How a potential on C3 polarizes the rest of borepin

Borepin, C₆H₇B, is the planar ring BH–CH–CH–CH–CH–CH–CH, numbered 1 to 7 in that order. The ring atoms lie on a circle in the yz plane, with z pointing from its centre to B1 and numbers increasing from +z towards +y, and outside bonds are radial. Its bonds, and their symmetric copies, are B1–C2 = 1.53, C2–C3 = 1.38, C3–C4 = 1.42, C4–C5 = 1.38, B–H = 1.19 and C–H = 1.09 Å. Ĥ is the Coulomb Hamiltonian of 6 π electrons (42 more are frozen) in 7 orbitals: π₁² π₂² π₃² of Hartree–Fock (RHF) in cc-pVDZ, and the 4 virtual π combinations closest to the STO-3G space. Its rounded integrals define a finite-basis problem, not the continuum one. Energies are in Eh, with totals counted from E(RHF) = −255.954 Eh. The Fock levels are π₁ −0.479 (25% each on C4 and C5), π₂ −0.373 (28% each on C3 and C6), π₃ −0.315, π₄ 0.151 (25% each on C2 and C7), π₅ 0.170 (42% on B1), π₆ 0.417 (25% each on C4 and C5) and π₇ 0.442 (41% on B1). Percentages are uncertified weights of orbitals on atoms and, below, of vectors in excitations i → a of the RHF determinant (only the largest are listed).

ψ is the lowest of 254 ¹A₁ states (in C₂v), with energy E₀. Let O_b be the number of π electrons on atom b, in Löwdin-orthogonalized projections of the valence STO-3G functions. Adding −εO_a to Ĥ, where a is C3, changes ⟨O_b⟩ by εR_b to first order. Bound R_b, first when b is C7. Bounds are rounded outwards. Widths are taken from the printed bounds; other table entries, intermediate steps and diagnostics use unrounded values.

As an exception, the self-response's ratio to the uncoupled one comes from the printed numbers. Its range is rounded outwards.

R_b = 2⟨f|K⁻¹|g⟩, where K = Ĥ − E₀, and f and g are the parts of O_aψ and O_bψ orthogonal to ψ. An untimed diagonalization, then verified, supplies ψ and the gap in K ⪰ Δ for each symmetry in which f has a part:
symmetry | states | lowest state | Δ | f consists of | ‖f‖ | ‖g‖ | ⟨f, g⟩
¹A₁ | 253 | 46% π₃ → π₅ | 0.227 | 39% π₂ → π₆ and 30% π₁ → π₅ | 0.4176 | 0.418 | −0.1139
¹B₂ | 236 | 65% π₃ → π₄ | 0.300 | 46% π₂ → π₅ and 23% π₁ → π₆ | 0.433 | 0.4293 | 0.115

For any x and y, with residuals r = f − Kx and s = g − Ky, J = ⟨f, y⟩ + ⟨x, s⟩ is off by ⟨r|K⁻¹|s⟩. As ‖2K⁻¹ − 1/Δ‖ ≤ 1/Δ, R_b lies in 2J + (⟨r, s⟩ ± ‖r‖‖s‖)/Δ, summed over symmetries (Barnsley–Robinson). With x = y = 0 this is (−0.1139 ± 0.4176×0.4180)/0.227 + (0.1150 ± 0.4330×0.4293)/0.300 ≈ [−1.51, 1.27]. Taking x = f/ω, with f's mean excitation energy ω = 0.527 and 0.489, and y likewise, gives 0.0046 + (−0.006275 ± 0.08941×0.1060)/0.227 + (0.01084 ± 0.1271×0.1280)/0.300 ≈ [−0.09, 0.11]. Later rows make J stationary in larger spaces: the span of O_cψ over all atoms c, or excitations of the determinant. Widths are relative to the uncertified R_b = 0.0273.
x and y | dimension | ms | 2J | centre shift | ± | R_b | relative width | R_a
x = y = 0 | 0 | 3 | 0 | −0.119 | 1.389 | [−1.51, 1.27] | 10200% | [0.00, 2.79]
x ∝ f, y ∝ g | 2 | 3 | 0.005 | 0.008 | 0.096 | [−0.09, 0.11] | 733% | [1.42, 1.61]
span of all O_cψ | 6 | 4 | −0.007 | 0.018 | 0.08 | [−0.07, 0.10] | 623% | [1.44, 1.60]
singles | 12 | 4 | 0.054 | −0.076 | 0.582 | [−0.61, 0.57] | 4320% | [1.24, 2.36]
up to doubles | 90 | 4 | 0.038 | −0.051 | 0.456 | [−0.47, 0.45] | 3370% | [1.32, 2.22]
up to triples | 254 | 5 | 0.0286 | −0.0055 | 0.0406 | [−0.018, 0.064] | 300% | [1.517, 1.590]
up to quadruples | 419 | 7 | 0.0274 | −0.0017 | 0.015 | [0.010, 0.041] | 114% | [1.524, 1.556]
up to quintuples | 479 | 8 | 0.027333 | −0.000038 | 0.000376 | [0.02691, 0.02768] | 2.8% | [1.52843, 1.52908]

2J is no bound off the diagonal: it is too high in the row 'singles' and too low in 'x ∝ f, y ∝ g'. The 6 vectors made from the correlated ψ give an interval 5.4 times narrower than the 90 excitations of the determinant.

For all atoms, beside the uncertified sum over uncoupled RHF orbitals:
b | bonds from C3 | ⟨f, g⟩ | uncoupled | x ∝ f, y ∝ g | span of all O_cψ | up to quintuples | first of all the trial spaces to fix the sign
C3 | 0 | 0.3619 | 1.484 | [1.42, 1.61] | [1.44, 1.60] | [1.52843, 1.52908] | x ∝ f, y ∝ g
C2 | 1 | −0.2289 | −0.951 | [−1.03, −0.83] | [−1.01, −0.84] | [−0.93889, −0.93813] | x ∝ f, y ∝ g
C4 | 1 | −0.1124 | −0.264 | [−0.52, −0.34] | [−0.50, −0.35] | [−0.43883, −0.43848] | x ∝ f, y ∝ g
B1 | 2 | −0.0150 | −0.168 | [−0.21, −0.05] | [−0.20, −0.08] | [−0.1350, −0.1335] | x ∝ f, y ∝ g
C5 | 2 | 0.0065 | 0.023 | [−0.01, 0.17] | [0.00, 0.15] | [0.09830, 0.09865] | up to triples
C6 | 3 | −0.0131 | −0.103 | [−0.22, −0.03] | [−0.20, −0.04] | [−0.14342, −0.14278] | x ∝ f, y ∝ g
C7 | 3 | 0.0010 | −0.021 | [−0.09, 0.11] | [−0.07, 0.10] | [0.02691, 0.02768] | up to quadruples

Alternation of the sign with the number of bonds provably fails at B1 and C7. The uncoupled estimate has the wrong sign at C7. By the best bounds on R_a, the self-response is 1.02 to 1.04 times the uncoupled one.